A spin glass with unequal bonds on the trellis lattice, repeating every 18 sites

The infinite trellis lattice has sites (0,0), (0,1), repeated with periods (2,0) and (1,2), with metric R² = x² + 3y². Spins σ = ±1 have H = −Σ J σσ′, with bonds on the pairs at R² = 3 and those at 4. The couplings have periods (6,0) and (3,6). A cell's sites are a (0,0), b (2,0), c (4,0), d (0,1), e (2,1), f (4,1), g (1,2), h (3,2), i (5,2), j (1,3), k (3,3), l (5,3), m (2,4), n (4,4), o (6,4), p (2,5), q (4,5), r (6,5). Two letters name a bond, which may cross into the next cell. Unless listed, J = 1.

Sample 1: J = −1 on cf, de, hi, jm, kn, lo, mp, pr; J = −2 on dg, eh, mn, no; J = 2 on ab, ef, gh, gi, il, jk, ln, or, qr; J = −3 on aq, km, pq; J = 3 on bc, cr, di, eg, fh, hk, kl.
Sample 2: J = −1 on ad, ap, de, di, eh, fh, hi, jl, kl; J = −2 on ef, eg, lo; J = 2 on bc, il, jo, ln; J = −3 on hk, jk, jm, mn; J = 3 on br, fi, gj, or, pq, pr.
Sample 3: J = −1 on ac, ap, be, br, cr, eg, fh, mo, qr; J = −2 on df; J = 2 on ad, aq, bq, de, hk, il, jl, jo, kn, ln; J = −3 on hi, jk, kl, pq; J = 3 on bc, cf, ef, jm, mp, no, pr.
Sample 4: J = −1 on ad, be, dg, fh, gj, kl, mn, no; J = −2 on aq, df, pr; J = 2 on jk, kn, lo, or; J = −3 on ac, bc, eh, ln; J = 3 on ap, de, di, gh, gi, jl.

Bound each sample's ground-state energy per cell, E₀, over all configurations of the infinite lattice.

Per cell, E = −S + 2W, where S is the sum of the strengths |J|, and W is that sum over the broken (positive) terms. A loop with a negative product of J is frustrated: it must break a bond. If such loops are weighted so that those through each term add to at most its strength, their total weight is at most W. Those tried here repeat no letter, and loops must close in the infinite lattice.

Sample 1 has S = 78. Its shortest candidates have 3 terms (abq, cpr, dgi, efh, egh, fhi, jlo, jmo, kln, kmn), and the best weights give W ≥ 9. Breaking bq, cp, dg, eh, fi, jo, kn in every cell would pay for these, but gives abed no break. Allowing up to 4, 5 terms (28, 48 candidates) gives 12, 13.
The certificate puts weight 2 on egh; 1 on abq, cpr, dgi, fhi, jmo, kln, abrq, acfd, degi, norq, dgjli. So E₀ ≥ −78 + 2·13 = −52.
Setting σ = −1 only on a, d, m, o, q, r, and reversing all spins with each step of (6,0) or (3,6), breaks ab, cf, eh, gi, hi, jl, kn, mo, nq, pr, so W = 13 and E₀ = −52. The shortest loops proved 69% of W. A ground state can break terms with spare strength only at zero density, and here these are ap, aq, bc, be, cr, ef, fh, hk, il, jk, kl, km, ln, lo, mn, mp, no, or, pq.

Sample 2 has S = 72. Its shortest candidates have 3 terms (acp, apq, dfi, dgi, efh, jmo, kln, kmn, lno), and the best weights give W ≥ 6. Breaking ap, di, eh, kn, mo, no in every cell would pay for these, but gives acfd no break. Allowing up to 4, 5 terms (24, 36 candidates) gives 10, 11.
The certificate puts weight 1 on acp, dfi, efh, jmo, kmn, lno, bcfe, gilj, hilk, jmpro, lnqro. So E₀ ≥ −72 + 2·11 = −50.
Setting σ = −1 only on d, f, g, h, i, j, l, n breaks ap, cf, di, fh, hi, jl, jo, kn, no, nq, so W = 11 and E₀ = −50. The shortest loops proved 55% of W. Strength is spare on ab, ad, aq, bc, bq, br, cr, de, dg, eg, fi, gh, gj, hk, jk, jm, mn, or, pq, pr.

Sample 3 has S = 78. Its shortest candidates have 3 terms (cpr, deg, dfi, efh, egh, jkm, jmo, kln), and the best weights give W ≥ 8. Breaking cp, di, eg, fh, km, kn, mo in every cell would pay for these, but gives abed no break. Allowing up to 4, 5, 6 terms (24, 40, 84 candidates) gives 12, 12, 13.
The certificate puts weight 2 on kln; 1 on deg, dfi, efh, jmo, jkm, bcfe, ghkj, mnqp, bcprq, adfcrp, acbrpq. So E₀ ≥ −78 + 2·13 = −52.
Setting σ = +1 only on h, k, q, and reversing all spins with each step of (3,6), breaks ac, be, cp, df, eg, eh, gh, km, kn, mo, nq, so W = 13 and E₀ = −52. The shortest loops proved 62% of W. Strength is spare on ab, ad, aq, bq, cf, de, ef, gi, hi, hk, il, jk, jl, jm, jo, kl, lo, mp, no, or, pq.

Sample 4 has S = 72. Its shortest candidates have 3 terms (abq, acp, apq, bcr, cpr, deg, dfi, dgi, egh, fhi, kmn), and the best weights give W ≥ 8. Breaking ab, br, cp, dg, eg, fi, km, pq in every cell would pay for these, but gives acfd no break. Allowing up to 4, 5 terms (24, 42 candidates) gives 25/2, 14.
The certificate puts weight 3/2 on dehgi; 1 on apq, abq, acp, bcr, dgi, egh, kmn, acfd, morp, norq; 1/2 on dfi, fhi, ghkj, gilj, hilk. So E₀ ≥ −72 + 2·14 = −44.
Setting σ = +1 only on b, h, i, j, k, m, n, q, and reversing all spins with each step of (6,0), breaks ab, ad, br, cp, dg, fi, gh, il, mn, mp, pq, qr, so W = 14 and E₀ = −44. The shortest loops proved 57% of W. Strength is spare on ac, ap, bc, be, de, df, ef, eh, fh, jk, jl, jm, jo, kl, kn, ln, lo, pr.

All this took 0.3 s, with the cell's loops already listed.